Lowest subband of a wire of L-shaped section with 100 meV barriers

In this cross-section the outer rectangles reach to infinity. The inner columns are 8 and 8 nm wide, and the inner rows, from the top, 5 and 4 nm high.

  1    2    3    4
  5   [6]   7    8
  9  [10] [11]  12
 13   14   15   16

Brackets mark the well material, with V = 0 and effective mass m = 0.35. Elsewhere V = 100 meV and m = 0.4. Bound the lowest level E of −∇·c∇ + V in the plane, where c = (38.1/m) meV·nm². Then bound the probabilities of some well-occupied rectangles.

Bounds, including those on probabilities, are rounded outwards (lower ones down, upper ones up). Gaps and the probabilities' ranges come from the printed bounds.

In meV and nm, c = 108.9 in the well and 95.25 outside. Motion along any one column or row costs at least that line's one-dimensional lowest level ε.

line | well widths | ε ≥
column 1, 5, 9, 13 | no well | 100
column 2, 6, 10, 14 | 9 nm | 8.4
column 3, 7, 11, 15 | 4 nm | 26.9
column 4, 8, 12, 16 | no well | 100
row 1, 2, 3, 4 | no well | 100
row 5, 6, 7, 8 | 8 nm | 10.2
row 9, 10, 11, 12 | 16 nm | 3.2
row 13, 14, 15, 16 | no well | 100

With ε as the potential along the other axis, and the smaller c throughout, the adiabatic bound is E ≥ 15.5 by columns and 14.6 by rows. Hard walls around an 8×9 nm rectangle give E ≤ 108.9×145π²/5184 ≤ 30.1, already a bound state.

Hersch's method gives each shared border its own number p, and adds p∫ψ² over that border to the energy on one side and −p∫ψ² on the other, which changes nothing in total. Each rectangle then separates into intervals with these Robin coefficients at their ends (c∂ψ/∂n + pψ = 0), and E is at least the lowest rectangle's level. The table gives each interval's two coefficients and its ground state, with rounded constants and coordinates measured within the rectangle, and adds up the exact levels, each rounded down.

rectangle | x ends: ground state | y ends: ground state | level ≥
1 | (open, −62.4): exp(0.655x) | (−63.3, open): exp(−0.665y) | 100 − 40.9 − 42.1 = 17.0
2 | (62.4, 80.7): sin(0.297(8−x) + 0.34) | (−93.3, open): exp(−0.980y) | 100 + 8.4 − 91.4 = 17.0
3 | (−80.7, 46.2): cosh(0.847(8−x) + 0.65) | (−37.2, open): exp(−0.391y) | 100 − 68.4 − 14.6 = 17.0
4 | (−46.2, open): exp(−0.485x) | (−75.9, open): exp(−0.797y) | 100 − 22.5 − 60.5 = 17.0
5 | (open, −92.9): exp(0.975x) | (6.9, 63.3): sin(0.284(5−y) + 0.40) | 100 − 90.7 + 7.6 = 16.9
6 | (92.9, 72.2): sin(0.298x + 0.34) | (0.6, 93.3): sin(0.260(5−y) + 0.29) | 9.6 + 7.3 = 16.9
7 | (−72.2, 5.5): cosh(0.758(8−x) + 0.076) | (−51.8, 37.2): cosh(0.545(5−y) + 0.90) | 100 − 54.8 − 28.3 = 16.9
8 | (−5.5, open): exp(−0.0577x) | (−88.7, 75.9): cosh(0.931(5−y) + 1.3) | 100 − 0.4 − 82.7 = 16.9
9 | (open, −91.6): exp(0.962x) | (62.3, −6.9): sin(0.232y + 0.34) | 100 − 88.1 + 5.1 = 17.0
10 | (91.6, 26.8): sin(0.255x + 0.29) | (91.5, −0.6): sin(0.302y + 0.34) | 7.1 + 9.9 = 17.0
11 | (−26.8, 99.9): sinh(0.240(8−x) + 0.27) | (88.2, 51.8): sin(0.463y + 0.52) | −6.3 + 23.3 = 17.0
12 | (−99.9, open): exp(−1.05x) | (49.5, 88.7): sin(0.480(4−y) + 0.48) | 100 − 104.8 + 21.9 = 17.1
13 | (open, −63.4): exp(0.666x) | (open, −62.3): exp(0.654y) | 100 − 42.3 − 40.8 = 16.9
14 | (63.4, 14): sin(0.227x + 0.33) | (open, −91.5): exp(0.961y) | 100 + 4.9 − 87.9 = 17.0
15 | (−14, 73.8): sinh(0.117(8−x) + 0.15) | (open, −88.2): exp(0.926y) | 100 − 1.4 − 81.7 = 16.9
16 | (−73.8, open): exp(−0.775x) | (open, −49.5): exp(0.520y) | 100 − 57.2 − 25.8 = 17.0

Hence E ≥ 16.9, set by rectangles 5, 6, 7, 8, 13 and 15. Subdividing tightens this. Each row below uses the optimal p on its grid for the lower bound, and Rayleigh–Ritz with piecewise biquadratic functions for the upper one. Those end in exponential tails.

parts per inner side | per open side | numbers p | lower | upper | gap/upper | time
1 | 1 | 24 | 17.01 | 17.66 | 3.7% | 10 ms
2 | 2 | 112 | 17.15 | 17.42 | 1.5% | 30 ms
4 | 4 | 480 | 17.253 | 17.323 | 0.40% | 80 ms
8 | 8 | 1984 | 17.289 | 17.307 | 0.10% | 0.3 s
16 | 17 | 8580 | 17.3007 | 17.3048 | 0.024% | 2.1 s

Against 17.3048, the adiabatic 15.5 is 10% too low, Hersch's 16.9 is 2.3% too low, and the hard-wall value is 1.74 times as high.

Add a potential ±v where the ground state has probability P. As a trial state it gives E(±v) ≤ E ± vP, so with E ≤ 17.3048, Hersch's lower bounds on E(+v) and E(−v) confine P.

place | v | E(+v) ≥ | E(−v) ≥ | proved range of P | best trial state
6 | 1 | 17.7783 | 16.7858 | 47.3% to 51.9% | 49.6%
10 | 1 | 17.6942 | 16.8737 | 38.9% to 43.2% | 41.1%
11 | 2 | 17.3890 | 17.1759 | 4.2% to 6.5% | 5.2%
the barrier | 5 | 17.4864 | 17.0812 | 3.6% to 4.5% | 4.1%